Testing second-order perturbation theory for a linear rotor in an axial field

(a) A linear rotor has H = L² + V with V = −3 cos θ − 3 cos²θ, in units of its rotational constant. E₀ is its lowest energy. Let C be the energy through second order in P = V. First order is too high and the second-order term is negative, which suggests E₀ ≥ C. Prove or refute this.
(b) As in (a), with V = −4 cos θ − 3 cos²θ.

Bounds are rounded outwards (lower ones down, upper ones up), and in the proof C is rounded towards E₀. Gaps and percentages come from the rounded numbers as printed.

(a) The ground state has no node, so work among functions of θ alone. Here ∇²ψ = ψ″ + ψ′ cot θ, with weight sin θ. With c = cos θ ∈ [−1, 1], V = −3c² − 3c.

Without P = −3c² − 3c the state is φ = 1, at energy 0. Averaging over the normalized measure, ⟨cⁿ⁺²⟩/⟨cⁿ⟩ = (n + 1)/(n + 3) and odd moments vanish, so ⟨c²⟩ = 1/3 and ⟨c⁴⟩ = 1/5. Then the first order is ⟨−3c² − 3c⟩ = −1. The correction gφ solves −∇²g = 3c² + 3c − 1, and matching powers gives g = c²/2 + 3c/2. The second order is
  ⟨g(P + 1)⟩ = ⟨−3c⁴/2 − 6c³ − 4c² + 3c/2⟩ = −3/10 − 4/3 = −49/30
so C = −1 − 49/30 = −79/30 > −2.634.

Take ψ = 1 + 2c + 2c² + c³, so that ψ′ = (−3c² − 4c − 2) sin θ. Averaging over the normalized measure, ⟨cⁿ⁺²⟩/⟨cⁿ⟩ = (n + 1)/(n + 3) and odd moments vanish, so ⟨c²⟩ = 1/3, ⟨c⁴⟩ = 1/5, ⟨c⁶⟩ = 1/7 and ⟨c⁸⟩ = 1/9. Then
  norm = ⟨c⁶ + 4c⁵ + 8c⁴ + 10c³ + 8c² + 4c + 1⟩ = 1/7 + 8/5 + 8/3 + 1 = 568/105
  kinetic = ⟨−9c⁶ − 24c⁵ − 19c⁴ + 8c³ + 24c² + 16c + 4⟩ = −9/7 − 19/5 + 8 + 4 = 242/35
  potential = ⟨−3c⁸ − 15c⁷ − 36c⁶ − 54c⁵ − 54c⁴ − 36c³ − 15c² − 3c⟩ = −1/3 − 36/7 − 54/5 − 5 = −2234/105
and E₀ ≤ (242/35 − 2234/105)/(568/105) = −377/142 < −2.654. That is less than C, so the claim is false.

A valid lower bound. For real W(θ), integrating ‖ψ′ + Wψ‖² by parts gives H = A†A + U, with A = d/dθ + W and U = V + div W − W², where div W = W′ + W cot θ. As A†A ≥ 0, E₀ ≥ inf U, and a number lies under U if the difference can be written with no negative term. With W = (bc + a) sin θ, U = b²c⁴ + 2abc³ + (a² − b² + 3b − 3)c² + (−2ab + 2a − 3)c − a² − b, and inf U is largest near a = 1.51 and b = 0.152. For W = (3c/20 + 3/2) sin θ,
  div W = 9c²/20 + 3c − 3/20 and W² = −9c⁴/400 − 9c³/20 − 891c²/400 + 9c/20 + 9/4
  U = 9c⁴/400 + 9c³/20 − 129c²/400 − 9c/20 − 12/5
  U + 41/15 = (c − 5/6)²[(c + 1)(9c/400 + 93/200) + 3/320] + (c/480 + 1/256) ≥ 0
so E₀ ≥ −41/15 > −2.734.

So −2.734 ≤ E₀ ≤ −2.654, a gap of 2.4% of the zero-point energy (3.33). Numerically (uncertified) E₀ ≈ −2.6728. On the same scale the lower bound misses it by 1.8%, and the upper by 0.56%. C ≈ −2.6333 lies above the numerical E₀ by 1.2% of that scale.

(b) With c = cos θ ∈ [−1, 1], V = −3c² − 4c.

Without P = −3c² − 4c the state is φ = 1, at energy 0. Averaging over the normalized measure, ⟨cⁿ⁺²⟩/⟨cⁿ⟩ = (n + 1)/(n + 3) and odd moments vanish, so ⟨c²⟩ = 1/3 and ⟨c⁴⟩ = 1/5. Then the first order is ⟨−3c² − 4c⟩ = −1. The correction gφ solves −∇²g = 3c² + 4c − 1, and matching powers gives g = c²/2 + 2c. The second order is
  ⟨g(P + 1)⟩ = ⟨−3c⁴/2 − 8c³ − 15c²/2 + 2c⟩ = −3/10 − 5/2 = −14/5
so C = −1 − 14/5 = −19/5 = −3.8.

With W = a sin θ, U = (a² − 3)c² + (2a − 4)c − a², and inf U is largest near a = 1.80. For W = (9/5) sin θ,
  div W = 18c/5 and W² = 81/25 − 81c²/25
  U = 6c²/25 − 2c/5 − 81/25
  U + 511/150 = 6c²/25 − 2c/5 + 1/6 = (6/25)(c − 5/6)² ≥ 0
so E₀ ≥ −511/150 > −3.407. That exceeds C, so the claim is true here.

Upper bound. The mean energy of any trial state is at least E₀. Take ψ = 1 + c, so that ψ′ = −sin θ. Averaging over the normalized measure, ⟨cⁿ⁺²⟩/⟨cⁿ⟩ = (n + 1)/(n + 3) and odd moments vanish, so ⟨c²⟩ = 1/3 and ⟨c⁴⟩ = 1/5. Then
  norm = ⟨c² + 2c + 1⟩ = 1/3 + 1 = 4/3
  kinetic = ⟨−c² + 1⟩ = −1/3 + 1 = 2/3
  potential = ⟨−3c⁴ − 10c³ − 11c² − 4c⟩ = −3/5 − 11/3 = −64/15
and E₀ ≤ (2/3 − 64/15)/(4/3) = −27/10 = −2.7.

A more flexible state does better. Take ψ = 1 + 3c + 3c², so that ψ′ = (−6c − 3) sin θ. With ⟨c⁶⟩ = 1/7 as well,
  norm = ⟨9c⁴ + 18c³ + 15c² + 6c + 1⟩ = 9/5 + 5 + 1 = 39/5
  kinetic = ⟨−36c⁴ − 36c³ + 27c² + 36c + 9⟩ = −36/5 + 9 + 9 = 54/5
  potential = ⟨−27c⁶ − 90c⁵ − 117c⁴ − 78c³ − 27c² − 4c⟩ = −27/7 − 117/5 − 9 = −1269/35
and E₀ ≤ (54/5 − 1269/35)/(39/5) = −297/91 < −3.263.

So −3.407 ≤ E₀ ≤ −3.263, a gap of 4.0% of the zero-point energy (3.61). Numerically (uncertified) E₀ ≈ −3.3866. On the same scale the lower bound misses it by 0.57%, and the upper bounds −2.700 and −3.263 by 19% and 3.4%. C = −3.8 lies below the numerical E₀ by 11% of that scale.